Lehmann's bounds on three ¹Σ⁺ and two ³Σ⁺ levels of LiHe³⁺ at R = 0.6 bohr

Two electrons move in the continuum around fixed nuclei: Li and He are a distance R apart, where R = 0.6. In atomic units Ĥ = h₁ + h₂ + 1/r₁₂, with h = −∇²/2 − 3/r_Li − 2/r_He. Energies omit the nuclear repulsion, 6/0.6 = 10. The point group is C∞v, of whose rotations about the z axis only multiples of 45° are used to sort the states. In each of the sectors ¹Σ⁺ (totally symmetric) and ³Σ⁺, the levels are E₀ ≤ E₁ ≤ …, with each multiplet counted once. Enclose the lowest few together.

Energy bounds are rounded outwards (lower ones and ρ down, upper ones up), and certified gaps are rounded up. Heights above E₀ and their percentages come from the printed bounds.

The states of h below −0.63 are counted by the eigenvalues above 1 of its Birman–Schwinger kernel. Expanding that in 1300 Sturmians, with a bound on the rest, shows that eigenvalue number 31 is at most 0.922, so there are only 30: 10×σ + 6×π + 3×δ + φ. Gaussian orbitals |i⟩ approximate those, and 3×π + 3×σ + δ more allow for correlation. Bounds on their residuals prove h ≥ Σ eᵢ|i⟩⟨i| − 0.63(1 − P), where P projects on all 41. These are the main ones used below, with their radius about the centre of charge, their mean inverse distance from each kind of centre (which shows where they sit) and their e:

orbital | √⟨r²⟩ | ⟨1/r_Li⟩ | ⟨1/r_He⟩ | e
1σ | 0.526 | 2.99 | 2.09 | −8.038
2σ | 0.916 | 1.59 | 1.86 | −3.826
3σ | 1.63 | 0.93 | 0.80 | −2.464
4σ | 2.4 | 0.62 | 0.68 | −1.552
5σ | 2.2 | 0.59 | 0.60 | −1.432
6σ | 3.4 | 0.45 | 0.41 | −1.182

Without repulsion a configuration has its bare energy, the sum of its e. A state with an electron outside P is only known to lie above −8.038 − 0.63 = −8.668, a ceiling on every bound from these orbitals. Bazley's projection restores part of the repulsion: by Cauchy–Schwarz, 1/r₁₂ is at least the operator that is (Q r₁₂ Q)⁻¹ on a set Q of configurations and 0 elsewhere, so that replacement lowers every level.

Alone in Q, a configuration is lifted by 1/⟨r₁₂⟩, which is less than its true ⟨1/r₁₂⟩, while the others stay at their bare energies. The lowest few are:

sector | configuration | bare | ⟨r₁₂⟩ | bare + 1/⟨r₁₂⟩ | ⟨1/r₁₂⟩
¹Σ⁺ | (1σ)² | −8.038 − 8.038 = −16.076 | 0.6663 | −14.58 | 2.00
¹Σ⁺ | 1σ 2σ | −8.038 − 3.826 = −11.864 | 0.8588 | −10.70 | 1.63
¹Σ⁺ | 1σ 3σ | −8.038 − 2.464 = −10.502 | 1.569 | −9.86 | 0.885
¹Σ⁺ | 1σ 4σ | −8.038 − 1.552 = −9.590 | 2.306 | −9.16 | 0.612
¹Σ⁺ | 1σ 5σ | −8.038 − 1.432 = −9.470 | 2.072 | −8.99 | 0.590
³Σ⁺ | 1σ 2σ | −8.038 − 3.826 = −11.864 | 1.083 | −10.94 | 1.09
³Σ⁺ | 1σ 3σ | −8.038 − 2.464 = −10.502 | 1.599 | −9.88 | 0.730
³Σ⁺ | 1σ 4σ | −8.038 − 1.552 = −9.590 | 2.321 | −9.16 | 0.532
³Σ⁺ | 1σ 5σ | −8.038 − 1.432 = −9.470 | 2.076 | −8.99 | 0.575
³Σ⁺ | 1σ 6σ | −8.038 − 1.182 = −9.220 | 3.201 | −8.91 | 0.393

That projection supplies a ρ ≤ Eₙ. Take the lowest n Ritz functions ψ of K correlated Gaussians, with upper bounds λ and residuals r = (Ĥ − λ)ψ. If their matrix of (Ĥ − x)(Ĥ − ρ) has k negative eigenvalues, then at least k levels lie between x and ρ, so Eₙ₋ₖ > x. That is Lehmann's bound. Even with half its kinetic energy, h is certified to stay above −12.7. So with T the electrons' kinetic energy and any s > 0, Ĥ + c ≥ (T + s)/2 for c = 25.4 + s/2. Dividing the product by Ĥ + c gives a weighted bound, in which (ρ + c)μ takes the place of ‖r‖² when x is near λ, for a certified μ ≥ 2⟨r|(T + s)⁻¹|r⟩. For comparison, "one by one" estimates the gap from applying that to single functions from the top down, each taking as its ρ the better of the result for the level above and Bazley's bound on it.

¹Σ⁺ has 13·14/2 (σ⊗σ) + 9·10/2 (π⊗π) + 4·5/2 (δ⊗δ) + 1·2/2 (φ⊗φ) = 147 configurations. With Q made from the lowest orbitals:

orbitals | size of Q | E₀ ≥ | E₁ ≥ | E₂ ≥ | E₃ ≥
1 | 1 | −14.576 | −11.864 | −10.502 | −9.590
2 | 3 | −14.547 | −10.688 | −10.502 | −9.590
4 | 4 | −14.538 | −10.688 | −10.502 | −9.590
5 | 7 | −14.503 | −10.687 | −9.829 | −9.590
7 | 16 | −14.496 | −10.646 | −9.826 | −9.220
13 | 22 | −14.493 | −10.644 | −9.826 | −9.220
18 | 47 | −14.481 | −10.630 | −9.803 | −9.103
30 | 83 | −14.476 | −10.630 | −9.797 | −9.103
35 | 105 | −14.444 | −10.560 | −9.789 | −9.069
41 | 147 | −14.308 | −10.496 | −9.730 | −9.056

Take n = 3, ρ = −9.056, s = 5 and c = 27.9. In brackets is each Ritz value's gap to its weighted lower bound, with both rounded outwards:

K | λ₀ | λ₁ | λ₂ | seconds
12 | −14.117 (2.864) | −10.248 (4.510) | −9.543 (4.299) | 0.2
24 | −14.171 (0.191) | −10.368 (1.049) | −9.674 (1.284) | 0.5
48 | −14.189 (0.029) | −10.403 (0.169) | −9.695 (0.217) | 1.1
96 | −14.1919 (0.0029) | −10.407 (0.017) | −9.698 (0.026) | 3.4
192 | −14.19222 (0.00025) | −10.4082 (0.0017) | −9.6984 (0.0022) | 12
384 | −14.192247 (0.000020) | −10.40829 (0.00017) | −9.69844 (0.00022) | 52

At K = 384, the certified gaps compare with the estimates from the matrix's diagonal alone:

level | ‖r‖²/(ρ − λ) | unweighted gap | μ(ρ + c)/(ρ − λ) | weighted gap | one by one
E₀ | 0.559/5.136247 ≈ 0.11 | 0.11 | 5.23×10⁻⁶·18.844/5.136247 ≈ 1.9×10⁻⁵ | 0.000020 | 2.4×10⁻⁵
E₁ | 0.587/1.35229 ≈ 0.43 | 0.44 | 1.16×10⁻⁵·18.844/1.35229 ≈ 0.00016 | 0.00017 | 0.00030
E₂ | 0.529/0.64244 ≈ 0.82 | 0.83 | 7.20×10⁻⁶·18.844/0.64244 ≈ 0.00021 | 0.00022 | 0.00021

level | leading configurations (uncertified) | best enclosure | height above E₀
E₀ | (1σ)² 98% | [−14.192267, −14.192247] | —
E₁ | 1σ 2σ 93% | [−10.40846, −10.40829] | [3.783787, 3.783977] (±0.0025%)
E₂ | 1σ 3σ 93%, 1σ 6σ 5% | [−9.69866, −9.69844] | [4.493587, 4.493827] (±0.0027%)

³Σ⁺ has 13·12/2 (σ⊗σ) + 9·8/2 (π⊗π) + 4·3/2 (δ⊗δ) = 120 configurations. With Q made from the lowest orbitals:

orbitals | size of Q | E₀ ≥ | E₁ ≥ | E₂ ≥
2 | 1 | −10.941 | −10.502 | −9.590
5 | 3 | −10.927 | −9.876 | −9.590
7 | 10 | −10.909 | −9.873 | −9.220
13 | 13 | −10.908 | −9.871 | −9.220
18 | 34 | −10.899 | −9.855 | −9.131
30 | 63 | −10.898 | −9.850 | −9.130
35 | 82 | −10.876 | −9.843 | −9.111
41 | 120 | −10.834 | −9.816 | −9.104

Take n = 2, ρ = −9.104, s = 5 and c = 27.9. In brackets is each Ritz value's gap to its weighted lower bound, with both rounded outwards:

K | λ₀ | λ₁ | seconds
8 | −10.606 (5.355) | −9.676 (4.793) | 0.2
16 | −10.773 (0.951) | −9.773 (1.835) | 0.4
32 | −10.806 (0.191) | −9.802 (0.272) | 0.8
64 | −10.813 (0.020) | −9.8068 (0.0284) | 1.8
128 | −10.8137 (0.0016) | −9.8072 (0.0025) | 5.3
256 | −10.81377 (0.00020) | −9.80727 (0.00026) | 22

At K = 256, the certified gaps compare with the estimates from the matrix's diagonal alone:

level | ‖r‖²/(ρ − λ) | unweighted gap | μ(ρ + c)/(ρ − λ) | weighted gap | one by one
E₀ | 0.509/1.70977 ≈ 0.30 | 0.30 | 1.71×10⁻⁵·18.796/1.70977 ≈ 0.00019 | 0.00020 | 0.00031
E₁ | 0.609/0.70327 ≈ 0.87 | 0.87 | 9.45×10⁻⁶·18.796/0.70327 ≈ 0.00025 | 0.00026 | 0.00025

level | leading configurations (uncertified) | best enclosure | height above E₀
E₀ | 1σ 2σ 98% | [−10.81397, −10.81377] | —
E₁ | 1σ 3σ 97% | [−9.80753, −9.80727] | [1.00624, 1.00670] (±0.023%)